Density-matrix bounds for SeF⁻ as the orbital space grows

The bond length is set to 1.86 Å. H(M) is the Coulomb Hamiltonian of 10 electrons in the 5 highest filled orbitals of restricted Hartree–Fock/cc-pVDZ and the first M − 5 of their MP2 natural virtual orbitals, with 17 inner orbitals (10 a₁, 1 a₂, 3 b₁, 3 b₂) kept full. This finite model is defined by its integrals in double precision, and its lower bounds say nothing about the continuum.

Orbitals (C2v labels; main atomic weights; outer means beyond the valence shells):
1 (b₁), 2 (b₂): F 2pπ
3 (a₁): mixed σ; F 2p 64%, Se 4p 19%
4 (b₁), 5 (b₂): Se 4pπ
6 (a₁): σ*; Se 4p 65%, F 2p 15%, non-valence 14%
7 (b₁), 8 (b₂): outer F pπ
9 (a₁), 10 (a₂): outer Se dδ
11 (a₁): outer σ

E(M) is its lowest singlet eigenvalue, in millihartree (mEh) from the Hartree–Fock determinant Φ, at −2499.2461 hartree. How tight are the lower bounds at M = 6, 8, 10 and 11, and does a bound for one space hold in the next?

Energy bounds are rounded outwards (lower ones down, upper ones up), and the tabulated MP2, CCSD and CCSD(T) energies towards E. The gaps and percentages that follow come from the printed numbers, and are rounded up where marked ≤.

⟨H⟩ is linear in the one- and two-electron density matrices (the moments), so its minimum under conditions that every state obeys is a lower bound, here certified in interval arithmetic. The minimizing moments are called the optimum. With annihilators a, occupations n = a†a and their total N, ⟨B†B⟩ ≥ 0 for any linear combination B of monomials aa (D), a†a† (Q) or a†a (G). For aaa (T1) or a†aa (T2), the three-electron terms cancel in ⟨B†B + BB†⟩ ≥ 0. The moments are spin-invariant, and obey the sum rules ⟨X(N − 10)⟩ = ⟨XS_z⟩ = 0 for X = 1 or a†a.

The MP2 occupations of orbitals 6 to 11 are 0.030, 0.016, 0.016, 0.010, 0.010, 0.0058. Full CI gives the trial states Ψ, which are numerically exact.
M | determinants | totally symmetric singlet functions | distinct moments | E ≤
6 | C(6,5)² = 36 | 9 | 120 | −18.7258
8 | C(8,5)² = 3,136 | 326 | 337 | −78.2043
10 | C(10,5)² = 63,504 | 4,956 | 722 | −101.534
11 | C(11,5)² = 213,444 | 15,436 | 1,039 | −115.510

Lower bounds, each with its gap over the correlation energy −E(M) and its seconds:
M | DQ | DQG | DQG+T1 | DQG+T1+T2
6 | −18.7259 (≤ 0.00054%, 0.02) | −18.7259 (≤ 0.00054%, 0.03) | −18.7259 (≤ 0.00054%, 0.05) | −18.7259 (≤ 0.00054%, 0.2)
8 | −446 (470%, 0.05) | −81.56 (4.3%, 0.1) | −80.28 (2.7%, 0.2) | −78.3474 (0.18%, 1.3)
10 | −776 (664%, 0.2) | −113.36 (12%, 0.4) | −106.76 (5.1%, 1) | −101.848 (0.31%, 8.2)
11 | −1176 (918%, 0.4) | −133.19 (15%, 0.6) | −125.10 (8.3%, 1.9) | −115.955 (0.39%, 20)
At M = 6 there are only two holes, for which Q is exact.

At M = 8 (moments are uncertified), the DQG optimum violates T1, for example on orbitals 1 [F 2pπ], 4 [Se 4pπ] and 7 [outer F pπ]. For B = a₇↑a₄↑a₁↑ (braces are anticommutators), {B†, B} = n₁↑n₄↑n₇↑ + (1−n₁↑)(1−n₄↑)(1−n₇↑) = 1 − n₁↑ − n₄↑ − n₇↑ + n₁↑n₄↑ + n₁↑n₇↑ + n₄↑n₇↑ has the mean 0.00017 in Ψ, but −0.00015 in that optimum. Alone, this inequality gives E ≥ −81.54, closing 0.6% of the gap.

At M = 8, the DQG optimum violates T2, for example on orbitals 2 [F 2pπ], 5 [Se 4pπ] and 7, 8 [outer F pπ]. Take B₁ = a†₇↑a₈↑a₅↑ and B₂ = a†₇↑a₈↑a₂↑.
rounded mean of | Ψ | DQG
{B₁†, B₁} = n₅↑(1−n₇↑)n₈↑ + (1−n₅↑)n₇↑(1−n₈↑) = n₇↑ − n₅↑n₇↑ + n₅↑n₈↑ − n₇↑n₈↑ | 0.00543 | 0.00451
{B₂†, B₂} = n₂↑(1−n₇↑)n₈↑ + (1−n₂↑)n₇↑(1−n₈↑) | 0.00128 | 0.00047
{B₁†, B₂} = [(1−n₇↑)n₈↑ − n₇↑(1−n₈↑)]a†₅↑a₂↑ = −(n₇↑ − n₈↑)a†₅↑a₂↑ | −0.00204 | −0.00203
In the last column the cross term's size exceeds the Cauchy–Schwarz limit √(0.00451×0.00047) = 0.00146. For B = B₁ + 2B₂, ⟨B†B + BB†⟩ = 0.00451 + 4×0.00047 − 4×0.00203 = −0.00173, against 0.00239 in Ψ. Alone, this 2×2 block gives E ≥ −81.52, closing 1.2% of the gap.

At M = 10, the DQG optimum violates T2, for example on orbitals 1 [F 2pπ], 3 [mixed σ], 4 [Se 4pπ], 6 [σ*] and 7 [outer F pπ]. Take B₁ = a†₃↑a₄↑a₁↑ and B₂ = a†₆↑a₇↑a₁↑.
rounded mean of | Ψ | DQG
{B₁†, B₁} = n₁↑(1−n₃↑)n₄↑ + (1−n₁↑)n₃↑(1−n₄↑) = n₃↑ − n₁↑n₃↑ + n₁↑n₄↑ − n₃↑n₄↑ | 0.0134 | 0.0160
{B₂†, B₂} = n₁↑(1−n₆↑)n₇↑ + (1−n₁↑)n₆↑(1−n₇↑) | 0.0013 | −0.0003
{B₁†, B₂} = [n₁↑ + (1−n₁↑)]a†₄↑a†₆↑a₇↑a₃↑ = a†₄↑a†₆↑a₇↑a₃↑ | 0.0030 | 0.0047
The last column's −0.0003 for B₂ is already impossible, and the cross term makes it worse. For B = B₁ − 3B₂, ⟨B†B + BB†⟩ = 0.0160 − 9×0.0003 − 6×0.0047 = −0.0149, against 0.0071 in Ψ. Alone, this 2×2 block gives E ≥ −113.27, closing 0.8% of the gap.

At M = 11, the DQG optimum violates T1, for example on orbitals 3 [mixed σ], 6 [σ*] and 11 [outer σ]. For B = a₁₁↑a₆↑a₃↑, {B†, B} = n₃↑n₆↑n₁₁↑ + (1−n₃↑)(1−n₆↑)(1−n₁₁↑) = 1 − n₃↑ − n₆↑ − n₁₁↑ + n₃↑n₆↑ + n₃↑n₁₁↑ + n₆↑n₁₁↑ has the rounded mean 0.000 in Ψ, but −0.003 in that optimum. Alone, this inequality gives E ≥ −132.62, closing 3.2% of the gap.

The best bounds enclose the fall in E at each step. The last two columns name the first trial state that lies below the smaller space's lower bound.
step | at least | at most | undercuts DQG | undercuts DQ
6 → 8 | −18.7259 − (−78.2043) = 59.4784 | −18.7258 − (−78.3474) = 59.6216 | M = 8 | M = 8
8 → 10 | −78.3474 − (−101.534) = 23.1866 | −78.2043 − (−101.848) = 23.6437 | M = 10 | none here
10 → 11 | −101.848 − (−115.510) = 13.662 | −101.534 − (−115.955) = 14.421 | M = 11 | none here
So a bound does not carry over: the best one for M = 6, 8 or 10 is provably false in the next space.

Floating-point approximations, and the side of E(M) on which the bounds put them:
M | MP2 | CCSD | CCSD(T)
6 | −13.0 above | −18.7258 undecided | −18.7258 undecided
8 | −76.57 above | −77.31 above | −78.023 above
10 | −95.9 above | −100.58 above | −101.32 above
11 | −106.7 above | −114.40 above | −115.20 above
With all 19 virtual orbitals, MP2 gives −194.8.